Extending a lower bound as orbitals are added: 8 electrons in 7 orbitals of aminocarbene with its C–H3 bond stretched to 1.55 Å

Aminocarbene (CH₃N, SMILES [CH]N), with its C–H3 bond stretched from 1.11 to 1.55 Å. Bond lengths in Å: C–N 1.30; N–H5 1.01. We keep 8 electrons in 7 localized RHF/cc-pVDZ orbitals, and freeze the other 8. Filled in the mean field: 1 = σ(N–H5), 2 = sp(C), 3 = π(C–N), 4 = σ(C–H3). Empty: 5 = σ*(C–H3), 6 = π*(C–N), 7 = σ*(N–H5).

Let a_p and b_p remove an up and a down electron from orbital p, and E_pq = a_p†a_q + b_p†b_q. Then H = Σ h_pq E_pq + ½ Σ (pq|rs) (E_pq E_rs − δ_qr E_ps) is defined by these rounded integrals, with h_pq = h_qp and (pq|rs) = (qp|rs) = (rs|pq). Any others are set to zero. That can drop small repulsion integrals, apart from their mean field, which we add to h. With that and the rounding, this H is only a model of the active space. Energies are in millihartree.
h11 = −3633, h22 = −3046, h33 = −3312, h44 = −2782, h55 = −2547, h66 = −2987, h77 = −2498, h12 = −5, h14 = 82, h15 = −21, h17 = −399, h24 = −132, h25 = 2, h27 = −7, h36 = 55, h45 = −453, h47 = 29, h57 = −27
(11|11) = 775, (11|22) = 271, (11|33) = 514, (11|44) = 229, (11|55) = 253, (11|66) = 363, (11|77) = 675, (22|22) = 645, (22|33) = 337, (22|44) = 376, (22|55) = 441, (22|66) = 514, (22|77) = 255, (33|33) = 570, (33|44) = 293, (33|55) = 321, (33|66) = 447, (33|77) = 466, (44|44) = 544, (44|55) = 525, (44|66) = 387, (44|77) = 221, (55|55) = 558, (55|66) = 440, (55|77) = 241, (66|66) = 557, (66|77) = 335, (77|77) = 658
(13|13) = 38, (15|15) = 8, (16|16) = 14, (17|17) = 164, (23|23) = 12, (24|24) = 23, (25|25) = 43, (26|26) = 75, (36|36) = 103, (37|37) = 18, (45|45) = 155, (46|46) = 18, (47|47) = 6, (56|56) = 23, (57|57) = 6, (67|67) = 8
(11|12) = −14, (11|14) = 21, (11|15) = 49, (11|17) = 59, (11|24) = −13, (11|25) = −21, (11|27) = 8, (11|36) = −120, (11|45) = 53, (11|47) = −30, (11|57) = 28, (22|14) = −16, (22|15) = −16, (22|17) = 29, (22|24) = 6, (22|25) = −16, (22|27) = −10, (22|36) = 92, (22|45) = 125, (22|47) = 8, (22|57) = 9, (33|14) = −6, (33|15) = 17, (33|17) = 119, (33|25) = −11, (33|36) = −93, (33|45) = 71, (33|47) = −12, (33|57) = 24, (44|14) = −16, (44|15) = −21, (44|17) = 33, (44|24) = 35, (44|25) = 45, (44|36) = 54, (44|45) = −16, (44|47) = 27, (44|57) = −14, (55|14) = −17, (55|15) = −23, (55|17) = 39, (55|24) = 27, (55|25) = 34, (55|36) = 66, (55|45) = 20, (55|47) = 25, (55|57) = −10, (66|14) = −17, (66|15) = −8, (66|17) = 71, (66|24) = 16, (66|25) = 6, (66|36) = 50, (66|45) = 122, (66|57) = 14, (77|12) = −11, (77|14) = 19, (77|15) = 40, (77|17) = 10, (77|24) = −11, (77|25) = −18, (77|27) = 11, (77|36) = −105, (77|45) = 46, (77|47) = −32, (77|57) = 23
(13|16) = −22, (13|37) = 21, (13|67) = −14, (14|17) = −10, (14|36) = −8, (14|45) = −11, (15|17) = 8, (15|36) = −20, (16|26) = −7, (16|37) = −13, (16|67) = 9, (17|36) = −46, (17|45) = 9, (17|47) = 10, (17|57) = 18, (23|26) = 28, (23|46) = 6, (24|25) = 29, (24|36) = 9, (24|45) = 11, (25|36) = 6, (26|34) = 6, (26|46) = 17, (26|56) = 17, (34|46) = 8, (34|56) = 8, (35|46) = 7, (35|56) = 9, (36|45) = 28, (36|47) = 8, (36|57) = −10, (37|67) = −12, (45|47) = −12, (45|57) = 18, (46|56) = 18

We have numbered the empty orbitals roughly in order of falling occupation, from a preliminary diagonalization of the whole active space. We begin with orbitals 1 to 6, dropping every term of H that has another, and then bring back orbital 7. H, E₀, the operators and the sums over orbitals always refer to the orbitals kept so far.

E₀ is the lowest energy of this finite-basis H for 8 electrons with total spin 0. ⟨H⟩ is linear in the moments γ_pq = ⟨E_pq⟩ and Γ(pq|rs) = ⟨E_pq E_rs⟩ − δ_qr γ_ps, the spin-free one- and two-electron reduced density matrices (RDMs). As H is real, we can take the state to be real, with γ_pq = γ_qp and Γ(pq|rs) = Γ(rs|pq) = Γ(qp|sr). Minimizing ⟨H⟩ over all values of the moments that meet a chosen set of necessary conditions is a semidefinite program, and gives a lower bound (the variational 2-RDM method, or bootstrap).

Our operators are the excitations E_pq, the triplet excitations M_pq = √6 b_p†a_q, the singlet pairs S_pq = b_q a_p + b_p a_q, the triplet pairs T_pq = √6 a_q a_p, the hole pairs S† and T†, and c_p = √2 a_p and c†. The square roots only clear fractions. Averaging a state over all directions of its spin leaves γ and Γ unchanged, so we always do so, for trial states too. Then γ and Γ determine the averages of our operators' products. Normal ordering gives
⟨E_pq†E_rs⟩ = δ_pr γ_qs + Γ(qp|rs)
⟨M_pq†M_rs⟩ = 3δ_pr γ_qs − Γ(qp|rs) − 2Γ(qs|rp)
⟨T_pq†T_rs⟩ = Γ(pr|qs) − Γ(ps|qr)
For holes, add 2δ_pq w_rs + 2δ_rs w_pq − δ_ps w_rq − δ_rq w_ps to each Γ(pq|rs), where w = δ − γ.

The N-representability conditions that we impose are:
- Sum rules, two for the number of electrons and one for the total spin: Σ γ_pp = 8, Σ_r Γ(pq|rr) = 7γ_pq and Σ_r Γ(pr|rq) = −2γ_pq.
- Box bounds: 0 ≤ γ_pp ≤ 2, 0 ≤ Γ(pp|qq) ≤ 4, and any other γ is within ±1 and Γ within ±2.
- ⟨A†A⟩ ≥ 0 for each single operator A above.
- The square O†O has ⟨O†O⟩ ≥ 0 for every real combination O of the operators in a chosen basis, so that their moment matrix ⟨A†B⟩ is positive semidefinite. It has a block for each type of operator, and the constant 1 counts as type E. Complete blocks give the P (S, T), Q (S†, T†) and G (E, M) conditions.

This H is small enough to diagonalize, so we do that first. To make a trial state, we take the main kets of the exact lowest state, and optimize and round their amplitudes. This trial state, which we don't normalize, gives an upper bound. In its kets, pq creates the singlet pair a_p†b_q† + a_q†b_p†, and pp creates a_p†b_p†.
ψ = 200|11 22 33 44⟩ − 34|11 22 33 55⟩ − 21|11 22 44 66⟩ − 20|11 33 44 66⟩ − 7|11 33 44 55⟩ + 5|11 22 36 44⟩ − 5|11 24 33 55⟩ + 4|11 33 55 66⟩ + 3|11 22 34 56⟩ + 3|11 22 55 66⟩ − 2|11 22 33 66⟩ − 2|11 22 36 45⟩ − 2|12 33 44 66⟩ + 2|15 22 36 44⟩ + |11 22 45 66⟩ − |11 25 36 44⟩ − |15 22 44 66⟩
Its energy is U ≈ −15127.581, and its correlation energy, counted from its first ket, is 50. The orbitals hold 2.00, 1.98, 1.98, 1.94, 0.06 and 0.05 electrons, each rounded separately. By the gap we mean U minus the lower bound, and by a gain or loss a rise or fall of the lower bound. We also solve with complete blocks beforehand, and use that bound and E₀ to judge our progress and decide when to stop.

We start with these operators in the basis:
Complete blocks: M, S†, T
The bound is then −15179.0.

At each step we look for single operators or small groups that would rule out the current minimizer, and shortlist them, mainly by cheap estimates that use ψ. We try each candidate by solving again, and keep the one that raises the bound most per operator. Those that we show or work through are picked afterwards: the winner, and a sample that favours large gains and violations. Choices are made before rounding, and ties or very near ties are broken arbitrarily. Gains, losses and computed bounds follow from the rounded gaps, so a very small gain or loss shows as zero. Moments, matrix entries, weights and other diagnostics are each rounded from unrounded values, so they can disagree in the last digits, or show as zero when small. Numbers are computed in floating point unless they are called proved. Proved bounds are rounded outwards, and the windows between them come from the printed numbers, as do percentages. By the minimizer we mean the optimal moments, taken near their analytic centre if they aren't unique.

The dual solution is a certificate: it writes ⟨H⟩ as the bound plus nonnegative terms, such as weighted squares. A term's slack is its value in ψ, so the slacks add up to the gap and show where the bound, or ψ, falls short. In a tight certificate, an operator's square can therefore have a large weight only if the operator nearly annihilates ψ. A certificate's split into squares isn't unique, so squares that we quote in different places can come from different splits.

Step 1. The gap is 51.4. We try 12 candidates, and show 8.
Terms with most slack, taking at most one from each block: the square of M35 + 0.32 M43 + 0.28 M32 + 0.28 M65 + … with weight 40 has 11; the square of T56 − 0.52 T26 + 0.35 T46 + 0.26 T16 + … with weight 10 has 5.
(a) The minimizer has Γ(11|36) = 0.43 (0.08 in ψ; coefficient −240 in ⟨H⟩, counting every term with this moment) and γ66 = 0.24 (0.05 in ψ). For A = T13† and B = T16†,
⟨A†A⟩ = 6 − 3γ11 − 3γ33 + Γ(11|33) − Γ(13|31) = 0
⟨A†B⟩ = −3γ36 + Γ(11|36) − Γ(13|61) = 0.42, ⟨B†B⟩ = 6 − 3γ11 − 3γ66 + Γ(11|66) − Γ(16|61) = 0
So O = A − B has ⟨O†O⟩ = −0.84, against 0.001 in ψ.
Adding T13† and T16† gains 12.8.
(b) The minimizer has Γ(13|61) = −0.32 (−0.04 in ψ; coefficient −44 in ⟨H⟩), Γ(16|35) = −0.42 (−0.02 in ψ; coefficient 0 in ⟨H⟩), γ33 = 1.88, γ36 = 0.11, γ66 = 0.24, Γ(13|31) = −1.81, Γ(13|35) = 0.12, Γ(16|61) = −0.16 and Γ(35|53) = −0.06. For O = E16 + 0.8 E13 + 0.2 E53,
⟨O†O⟩ = [γ66 + Γ(16|61)] + 0.64[γ33 + Γ(13|31)] + 0.04[γ33 + Γ(35|53)] + 1.6[γ36 + Γ(13|61)] + 0.4Γ(16|35) + 0.32Γ(13|35) = 0.08 + 0.04 + 0.07 − 0.34 − 0.17 + 0.04 = −0.28, against 0.069 in ψ.
Adding E13, E16 and E53 gains 11.7.
Gains from other candidates: E11, E36 and E54 → 5.7; E45, E54 and E63 → 4.7; T13†, T16† and T35† → 15.2; T13†, T16† and T56† → 15.6; T13† and T56† → 7.4; T23† and T26† → 4.2.
We keep T13† and T16†. Since T13† puts an electron into the nearly full σ(N–H5), it nearly annihilates ψ, and its square averages to only 0.0007 there. The new certificate has T13† in the square of T13† − 0.78 T16†, with weight 101, and its cross terms with T13† supply −158 of the coefficient −240 of Γ(11|36) in ⟨H⟩.

In tables, O combines the new operators, and perhaps some already in the basis, so that its square has a negative average at the minimizer.

Step 2. The gap is 38.6. We try 13 candidates, and show 9.
Slack in each block or other part of the certificate, leaving out any that rounds to zero: single operators 0.4, M 26.6, S† 6.9, T 4.6, T† 0.1.
The off-diagonal moments that lower the minimizer's energy most, relative to ψ, are Γ(36|45) = −0.65 (−0.07 in ψ; coefficient 56 in ⟨H⟩), Γ(11|36) = 0.21 (0.08 in ψ; coefficient −240 in ⟨H⟩), γ45 = 0.025 (−0.003 in ψ; coefficient −906 in ⟨H⟩) and Γ(33|36) = 0.13 (0.05 in ψ; coefficient −186 in ⟨H⟩).
add | O | ⟨O†O⟩ | in ψ | gain
E36, E45, E54 | E36 + 0.6 E45 + 0.4 E54 | −0.31 | 0.17 | 8.5
E36, E45, E54, E63 | E36 + E45 + 0.5 E54 + 0.4 E63 | −0.89 | 0.32 | 13.3
E45, E63 | E45 + 0.3 E63 | −0.12 | 0.20 | 2.4
S22, S44, S45, S55 | S55 − 0.7 S45 + 0.2 S44 + 0.1 S22 | −0.070 | 0.032 | 1.4
T26† | T13† + T26† | −0.038 | 0.011 | 0.1
T34† | T16† + 0.2 T34† | −0.0073 | 0.00076 | 0.7
T35† | T16† + 0.9 T35† | −0.093 | 0.069 | 2.4
T46† | T16† − 0.5 T46† | −0.035 | 0.045 | 0.7
T56† | T13† − 0.1 T56† | −0.039 | 0.046 | 2.8
We keep E36, E45, E54 and E63. To see why E36 and E63 go together, note that E36|11 22 44 66⟩ = E63|11 22 33 44⟩. These kets have amplitudes −21 and 200 in ψ, so they cancel in E36 + 0.1 E63. Its square averages to 0.0060 in ψ, against 0.027 for E36 alone. The new certificate has E63 in the square of E36 + 0.96 E45 + 0.29 E54 + 0.22 E63, with weight 36, and its cross terms with E63 supply 15 of the coefficient 56 of Γ(36|45) in ⟨H⟩.

Steps 3 to 7, showing only what we keep:
step | gap | add | O | ⟨O†O⟩ | in ψ | gain
3 | 25.32 | E15 | E15 − 0.6 E36 − 0.2 E63 | −0.12 | 0.030 | 6.09
4 | 19.23 | E42 | E45 − 0.6 E42 + 0.2 E54 | −0.032 | 0.027 | 1.90
5 | 17.33 | E25 | E25 + 0.7 E36 + 0.2 E63 | −0.091 | 0.033 | 1.88
6 | 15.45 | E22, E44, E55, E66 | E55 − 0.8 E66 − 0.6 E22 + 0.6 E44 | −0.091 | 0.065 | 6.01
7 | 9.44 | E33 | E15 − 0.8 E44 − 0.8 E55 + 0.75 E33 + 0.5 E66 | −0.034 | 0.027 | 1.79

With 14 operators added, the gap is 7.65. We stop here to keep the program small. We try removing each operator in turn, and drop 22 that add little. We keep these, with a gap of 8.08:
Complete blocks: S†
Block E: E15, E22, E25, E33, E36, E44, E45, E54, E55, E63, E66
Block M: all but M11, M21, M31, M41, M51 and M66
Block T†: T13†, T16†

The sum-of-squares certificate for the conditions that we chose, rounded to rational numbers and verified in exact arithmetic, proves E₀ ≥ −15135.67.

With the trial state, we have proved −15135.67 ≤ E₀ ≤ −15127.58, a window of 8.09, or 16% of ψ's correlation energy. Our earlier diagonalization gave E₀ ≈ −15128.04, so the lower bound is off by 7.63 and the upper by 0.46.

Now bring back orbital 7, σ*(N–H5). That can lower E₀, so the last lower bound need not hold.

As before, we first diagonalize H, solve with complete blocks, and make a trial state:
ψ = 200|11 22 33 44⟩ − 34|11 22 33 55⟩ − 21|11 22 44 66⟩ − 20|11 33 44 66⟩ − 17|22 33 44 77⟩ − 7|11 33 44 55⟩ + 6|11 22 36 44⟩ + 4|11 22 33 57⟩ − 4|11 24 33 55⟩ + 4|11 33 55 66⟩ + 3|11 22 34 56⟩ + 3|11 22 55 66⟩ − 3|13 22 44 67⟩ + 3|17 22 36 44⟩ + 3|22 33 55 77⟩ − 2|11 22 33 66⟩ − 2|11 22 36 45⟩ − 2|11 22 44 77⟩ − 2|12 33 44 66⟩ + 2|14 22 33 77⟩ + 2|15 22 36 44⟩ + 2|22 44 66 77⟩ + 2|33 44 66 77⟩ − |11 22 36 47⟩ + |11 22 45 66⟩ − |17 22 33 45⟩ − |17 22 36 55⟩
Its energy is U ≈ −15146.146, and its correlation energy, counted from its first ket, is 68. The orbitals hold 1.98, 1.98, 1.97, 1.94, 0.06, 0.05 and 0.02 electrons.

With the basis that we have, the bound is −19595.

No operator in the basis acts on the new orbital yet. So for as long as box bounds account for over 30% of the gap, we try whole classes of operators that do, and keep the class that gains most per operator if it closes at least a fifth of the gap. The gap is 4449.
Slack by part: box bounds 4058, single operators 10, E 105, M 139, S† 137.
Terms with most slack: 164(2 + Γ(17|17)) has 301; 124(2 + Γ(17|33)) has 248; 94(2 − Γ(17|77)) has 188.
Off the diagonal, the energy is lowered most by Γ(17|33) = −2 (0.00 in ψ; coefficient 238 in ⟨H⟩), Γ(36|77) = 2 (0.00 in ψ; coefficient −210 in ⟨H⟩) and Γ(17|17) = −2 (−0.17 in ψ; coefficient 164 in ⟨H⟩).
add | gain
E17, E27, E37, E47, E57, E67 | 1954
E17, E27, E37, E47, E57, E67, E71, E72, E73, E74, E75, E76, E77 | 3522
E71, E72, E73, E74, E75, E76 | 1700
M17, M27, M37, M47, M57, M67 | 2252
M17, M27, M37, M47, M57, M67, M71, M72, M73, M74, M75, M76, M77 | 3676
M71, M72, M73, M74, M75, M76 | 2095
S17, S27, S37, S47, S57, S67, S77 | 575
S17†, S27†, S37†, S47†, S57†, S67†, S77† | 2551
T17, T27, T37, T47, T57, T67 | 249
T17†, T27†, T37†, T47†, T57†, T67† | 240
We keep M17, M27, M37, M47, M57 and M67.

The gap is 2197.
Slack by part: box bounds 1884, single operators 12, E 70, M 191, S† 39, T† 1.
Terms with most slack: 164(2 + Γ(17|17)) has 301; 111(2 + Γ(17|33)) has 222.
Off the diagonal, the energy is lowered most by Γ(17|33) = −2 (0.00 in ψ; coefficient 238 in ⟨H⟩), γ17 = 0.42 (0.00 in ψ; coefficient −798 in ⟨H⟩) and Γ(17|17) = −2 (−0.17 in ψ; coefficient 164 in ⟨H⟩).
add | gain
E17, E27, E37, E47, E57, E67 | 1001
E17, E27, E37, E47, E57, E67, E71, E72, E73, E74, E75, E76, E77 | 1984
E71, E72, E73, E74, E75, E76 | 984
M71, M72, M73, M74, M75, M76 | 1180
M71, M72, M73, M74, M75, M76, M77 | 1424
S17, S27, S37, S47, S57, S67, S77 | 352
S17†, S27†, S37†, S47†, S57†, S67†, S77† | 1649
T17, T27, T37, T47, T57, T67 | 58
T17†, T27†, T37†, T47†, T57†, T67† | 545
We keep S17†, S27†, S37†, S47†, S57†, S67† and S77†.

Steps 1 and 2, showing only what we keep:
step | gap | add | O | ⟨O†O⟩ | in ψ | gain
1 | 548 | 1 | E36 + E55 + 0.6 E44 + 0.6 E63 − 1.6 | −1.0 | 0.59 | 311
2 | 237.1 | E17 | E17 − 0.6 E55 − 0.5 E63 | −1.6 | 0.46 | 115.0

Step 3. The gap is 122.1. We try 29 candidates.
Slack by part: single operators 2, E 21, M 31, S† 68.
Terms with most slack: the square of S11† − 0.64 S47† + 0.48 S77† + 0.33 S15† + … with weight 58 has 41; the square of E36 − 0.98 E17 + 0.68 E22 − 1.83 + … with weight 76 has 15.
Off the diagonal, the energy is lowered most by Γ(17|17) = −0.43 (−0.17 in ψ; coefficient 164 in ⟨H⟩), Γ(47|55) = −0.73 (0.00 in ψ; coefficient 50 in ⟨H⟩) and Γ(11|36) = 0.25 (0.10 in ψ; coefficient −240 in ⟨H⟩).
As a check, we then solve for each operator not yet in block E, with these gains: E11 → 1.4; E12 → 2.7; E13 → 0.0; E14 → 9.6; E16 → 0.0; E21 → 1.2; E23 → 0.0; E24 → 6.3; E26 → 0.0; E27 → 6.2; E31 → 0.0; E32 → 0.0; E34 → 0.0; E35 → 0.0; E37 → 0.0; E41 → 6.1; E42 → 5.1; E43 → 0.0; E46 → 0.0; E47 → 39.6; E51 → 6.8; E52 → 1.1; E53 → 0.0; E56 → 0.0; E57 → 15.4; E61 → 0.0; E62 → 0.0; E64 → 0.0; E65 → 0.0; E67 → 0.0; E71 → 21.2; E72 → 2.6; E73 → 0.0; E74 → 23.3; E75 → 23.6; E76 → 0.0; E77 → 1.4.
The best of these is also the best of our candidates. We keep E47, which moves an electron from σ*(N–H5) to σ(C–H3). Since E47 takes an electron from the nearly empty σ*(N–H5), it nearly annihilates ψ, and its square averages to only 0.0017 there. The new certificate has E47 in the square of E55 + 0.93 E22 + 0.53 E47 − 4.33 + …, with weight 77.

Step 4. The gap is 82.5. We try 30 candidates, and show 8.
Slack by part: single operators 2, E 19, M 15, S† 47.
Terms with most slack: the square of S11† + 0.4 S15† + 0.39 S77† − 0.19 S36† + … with weight 66 has 30; the square of E17 − 0.68 E36 + 0.42 E33 + 0.64 + … with weight 117 has 13.
Off the diagonal, the energy is lowered most by Γ(11|57) = −0.80 (−0.01 in ψ; coefficient 56 in ⟨H⟩), Γ(17|17) = −0.40 (−0.17 in ψ; coefficient 164 in ⟨H⟩), Γ(33|57) = −0.77 (−0.01 in ψ; coefficient 48 in ⟨H⟩) and Γ(17|36) = 0.33 (0.09 in ψ; coefficient −92 in ⟨H⟩).
add | O | ⟨O†O⟩ | in ψ | gain
E57 | E57 + 0.9 E55 | −1.1 | 0.10 | 12.2
E71 | E17 − 0.8 E36 + 0.3 E71 − 0.2 E63 | −0.20 | 0.080 | 20.2
M66 | M57 − M66 | −4.4 | 0.07 | 15.7
M74 | M45 + 0.7 M47 − 0.2 M54 + 0.1 M74 | −0.061 | 0.054 | 1.6
M76 | M67 − M76 | −3.7 | 0.20 | 9.6
M77 | M57 + M77 | −4.1 | 0.06 | 15.9
T15, T17 | T17 + 0.9 T15 | −2.1 | 0.12 | 8.8
T26† | T26† + 0.8 T13† | −0.24 | 0.011 | 0.8
We keep E71, which moves an electron from σ(N–H5) to σ*(N–H5). Note that E17|22 33 44 77⟩ = E71|11 22 33 44⟩. These kets have amplitudes −17 and 200 in ψ, so they cancel in E17 + 0.085 E71. Its square averages to 0.0045 in ψ, against 0.019 for E17 alone. The new certificate has E71 in the square of E17 − 0.33 E36 + 0.2 E71 − 0.42 + …, with weight 223, and its cross terms with E71 supply 88 of the coefficient 164 of Γ(17|17) in ⟨H⟩.

Step 5. The gap is 62.3. We try 29 candidates, and show 9.
(a) The minimizer has Γ(67|67) = −0.81 (0.00 in ψ; coefficient 8 in ⟨H⟩), γ66 = 0.08, γ77 = 0.06, Γ(66|77) = 0.08 and Γ(67|76) = −0.06. For O = M67 − M76,
⟨O†O⟩ = [3γ77 − 2Γ(66|77) − Γ(67|76)] + [3γ66 − 2Γ(66|77) − Γ(67|76)] + 6Γ(67|67) = 0.08 + 0.14 − 4.86 = −4.64, against 0.20 in ψ.
Adding M76 gains 8.0.
(b) The minimizer has γ57 = −0.34 (−0.01 in ψ; coefficient −54 in ⟨H⟩), Γ(55|57) = −0.33 (−0.01 in ψ; coefficient −20 in ⟨H⟩), γ55 = 0.11, Γ(55|55) = 0.08 and Γ(57|75) = −0.06. For O = E57 + 0.9 E55,
⟨O†O⟩ = [γ77 + Γ(57|75)] + 0.81[γ55 + Γ(55|55)] + 1.8[γ57 + Γ(55|57)] = 0.00 + 0.15 − 1.21 = −1.06, against 0.10 in ψ.
Adding E57 gains 10.3.
(c) The minimizer has Γ(57|57) = −0.64 (0.00 in ψ; coefficient 6 in ⟨H⟩) and Γ(55|77) = 0.08. For O = M57 − M75,
⟨O†O⟩ = [3γ77 − 2Γ(55|77) − Γ(57|75)] + [3γ55 − 2Γ(55|77) − Γ(57|75)] + 6Γ(57|57) = 0.08 + 0.23 − 3.84 = −3.53, against 0.24 in ψ.
Adding M75 gains 11.1.
Gains from other candidates: E75 → 8.0; M74 → 1.8; M77 → 11.0; S56 and S67 → 5.2; T15 and T17 → 5.7; T34† → 0.8.
We keep M75, which moves an electron from σ*(C–H3) to σ*(N–H5) and flips its spin. The new certificate has M75 in the square of M55 − 0.99 M14 + 0.87 M45 − 0.52 M75 + …, with weight 10.

Step 6. The gap is 51.2. We try 30 candidates, and show 11.
Slack by part: single operators 1, E 12, M 15, S† 23.
(a) The minimizer has Γ(67|67) = −1.34 (0.00 in ψ; coefficient 8 in ⟨H⟩), γ66 = 0.10, γ77 = 0.06, Γ(66|77) = 0.08 and Γ(67|76) = −0.06. For O = M67 − M76,
⟨O†O⟩ = [3γ77 − 2Γ(66|77) − Γ(67|76)] + [3γ66 − 2Γ(66|77) − Γ(67|76)] + 6Γ(67|67) = 0.08 + 0.20 − 8.04 = −7.76, against 0.20 in ψ.
Adding M76 gains 6.1.
(b) For O = E67 + E76,
⟨O†O⟩ = [γ77 + Γ(67|76)] + [γ66 + Γ(67|76)] + 2Γ(67|67) = 0.00 + 0.04 − 2.68 = −2.64, against 0.07 in ψ.
Adding E67 and E76 gains 4.3, though neither helps alone.
(c) The minimizer has Γ(11|44) = 3.76 (3.84 in ψ) and γ11 = 1.95 (1.98 in ψ). For A = M11, B = M44 and C = M25,
⟨A†A⟩ = 3γ11 − 3Γ(11|11) = 0
⟨A†B⟩ = −Γ(11|44) − 2Γ(14|41) = 0.040, ⟨B†B⟩ = 3γ44 − 3Γ(44|44) = 0.02
⟨A†C⟩ = −Γ(11|25) − 2Γ(12|51) = 0.06, ⟨B†C⟩ = −2Γ(24|45) − Γ(25|44) = −0.01, ⟨C†C⟩ = 3γ55 − 2Γ(22|55) − Γ(25|52) = 0.07
So O = A − 0.6B − 0.5C has ⟨O†O⟩ = −0.089, against 0.017 in ψ.
Adding M11 gains 5.7.
Gains from other candidates: E41 → 1.6; M66 → 5.8; M71 → 2.9; M73 → 1.3; M77 → 6.0; S66 and S77 → 4.0; T34† → 1.0; T46† → 0.4.
We keep M76, which moves an electron from π*(C–N) to σ*(N–H5) and flips its spin.

Step 7. The gap is 45.1. We try 30 candidates, and show 9.
Terms with most slack: the square of E17 − 0.86 E36 − 0.78 E22 + 2.96 + … with weight 100 has 6; the square of S11† + 0.42 S14† + 0.35 S33† + 0.34 S44† + … with weight 64 has 6.
Off the diagonal, the energy is lowered most by Γ(17|17) = −0.32 (−0.17 in ψ; coefficient 164 in ⟨H⟩), γ45 = 0.015 (−0.003 in ψ; coefficient −906 in ⟨H⟩), Γ(15|36) = 0.32 (0.04 in ψ; coefficient −40 in ⟨H⟩) and Γ(11|36) = 0.15 (0.10 in ψ; coefficient −240 in ⟨H⟩).
add | O | ⟨O†O⟩ | in ψ | gain
E21 | E45 + 0.9 E21 + 0.2 E54 | −0.055 | 0.025 | 1.0
E57 | E57 + 0.9 E17 + 0.2 E71 | −0.11 | 0.053 | 2.9
M11 | M11 − 0.6 M25 + 0.4 M55 | −0.11 | 0.015 | 6.6
M66 | M66 − 0.9 M25 | −0.36 | 0.029 | 5.8
M77 | M77 + 0.9 M25 | −0.47 | 0.020 | 5.2
T17, T27, T57 | T27 + 0.8 T57 − 0.7 T17 | −0.54 | 0.058 | 2.1
T27, T57 | T27 + 0.9 T57 | −0.32 | 0.056 | 0.7
T46† | T13† − 0.7 T46† | −0.25 | 0.088 | 0.7
T56† | T13† − 0.1 T56† | −0.040 | 0.048 | 1.3
We keep M11, which flips the spin in σ(N–H5).

Step 8. The gap is 38.5. We try 29 candidates, and show 9.
add | O | ⟨O†O⟩ | in ψ | gain
E27 | E27 + 0.9 E47 | −0.12 | 0.002 | 2.3
E42 | E15 + 0.5 E42 − 0.1 E63 | −0.036 | 0.028 | 2.1
E74 | E25 + E36 − 0.8 E15 + 0.3 E63 + 0.2 E74 | −0.092 | 0.14 | 1.4
E77 | E45 + 0.9 E25 + 0.8 E77 − 0.4 E66 + 0.2 E54 + 0.1 E63 | −0.036 | 0.049 | 0.6
M21 | M11 + 0.7 M21 − 0.5 M22 | −0.046 | 0.033 | 1.0
M66 | M66 − 0.8 M25 − 0.4 M45 | −0.24 | 0.038 | 4.0
M77 | M77 + 0.6 M25 − 0.5 M24 | −0.25 | 0.031 | 4.0
T17, T27, T47 | T27 − 0.9 T47 − 0.7 T17 | −0.39 | 0.094 | 1.7
T26† | T26† + 0.8 T13† | −0.12 | 0.011 | 0.4
We keep M66, which flips the spin in π*(C–N). The new certificate has M66 in the square of M22 + 0.94 M66 + 0.91 M33 + 0.91 M55 + …, with weight 25.

Step 9. The gap is 34.5. We try 30 candidates, and show 8.
add | O | ⟨O†O⟩ | in ψ | gain
E51 | E36 + 0.6 E47 − 0.2 E51 + 0.1 E63 | −0.040 | 0.069 | 4.2
E57 | E57 + 0.4 E33 − 0.2 E22 − 0.2 E44 | −0.028 | 0.027 | 3.6
E72 | E45 + 0.8 E15 + 0.6 E47 + 0.2 E54 − 0.1 E72 | −0.027 | 0.028 | 0.3
E75 | E36 − 0.8 E75 + 0.1 E63 | −0.064 | 0.051 | 4.1
M51 | M27 + 0.9 M36 + 0.6 M17 − 0.1 M63 − 0.08 M54 − 0.06 M51 | −0.0047 | 0.058 | 0.6
M71 | M17 + 0.6 M27 − 0.1 M71 | −0.050 | 0.0037 | 2.7
T15†, T17†, T45† | T15† + T17† − 0.8 T45† | −0.20 | 0.046 | 2.5
T46† | T13† − 0.7 T46† | −0.16 | 0.088 | 0.5
We keep E51, which moves an electron from σ(N–H5) to σ*(C–H3).

Steps 10 to 14, showing only what we keep:
step | gap | add | O | ⟨O†O⟩ | in ψ | gain
10 | 30.3 | E75 | E36 − 0.8 E75 + 0.1 E63 | −0.056 | 0.051 | 3.7
11 | 26.58 | M71 | M17 − 0.8 M36 − 0.2 M71 + 0.14 M63 | −0.079 | 0.077 | 2.46
12 | 24.12 | E74 | E25 + 0.6 E36 + 0.2 E63 + 0.1 E74 | −0.022 | 0.060 | 1.76
13 | 22.36 | E14 | E14 − 0.7 E25 − 0.6 E36 − 0.2 E63 | −0.047 | 0.059 | 1.65
14 | 20.71 | E52 | E25 + 0.7 E36 + 0.2 E63 + 0.1 E52 | −0.016 | 0.045 | 1.34

With 27 operators added, the gap is 19.37. We stop here to keep the program small. We try removing each operator in turn, and drop 9 that add little. We keep these, with a gap of 20.41:
Block E: 1, E14, E15, E17, E22, E25, E33, E36, E44, E45, E47, E51, E52, E54, E55, E63, E66, E71, E74, E75
Block M: all but M13, M21, M23, M31, M34, M41, M51, M53, M64, M72, M73, M74 and M77
Block S†: all but S15† and S27†

The sum-of-squares certificate for the conditions that we chose, rounded to rational numbers and verified in exact arithmetic, proves E₀ ≥ −15166.57. These are some of its main squares:
weight | operator | slack
444 | E55 + 0.96 E44 + 0.8 E22 − 4.48 + … | 2.6
379 | E17 + 0.16 E33 + 0.11 E15 − 0.24 + … | 0.9
157 | E45 + 0.43 E22 + 0.41 E66 − 1.16 + … | 1.1
107 | S22† + 0.53 S24† + 0.16 S44† + 0.16 S45† + … | 1.0
62 | S44† + 0.19 S55† + 0.15 S24† + 0.1 S17† + … | 0.5
The sum E44 + E55 counts the electrons in σ(C–H3) and σ*(C–H3) together, and that number fluctuates much less than its parts: its variance is 0.0071 in ψ, against 0.12 for E55 alone.

With the trial state, we have proved −15166.57 ≤ E₀ ≤ −15146.14, a window of 20.43, or 30% of ψ's correlation energy. Our earlier diagonalization gave E₀ ≈ −15147.50, so the lower bound is off by 19.07 and the upper by 1.36.

Here is a summary, with the gaps that complete blocks would leave, alone and with the T1 and T2 conditions (⟨O†O + OO†⟩ ≥ 0 for every cubic O):
orbitals | operators kept | gap | with P, Q and G | with T1 and T2 too
6 | 64 | 8.08 | 3.26 | 0.478
7 | 82 | 20.41 | 11.15 | 1.532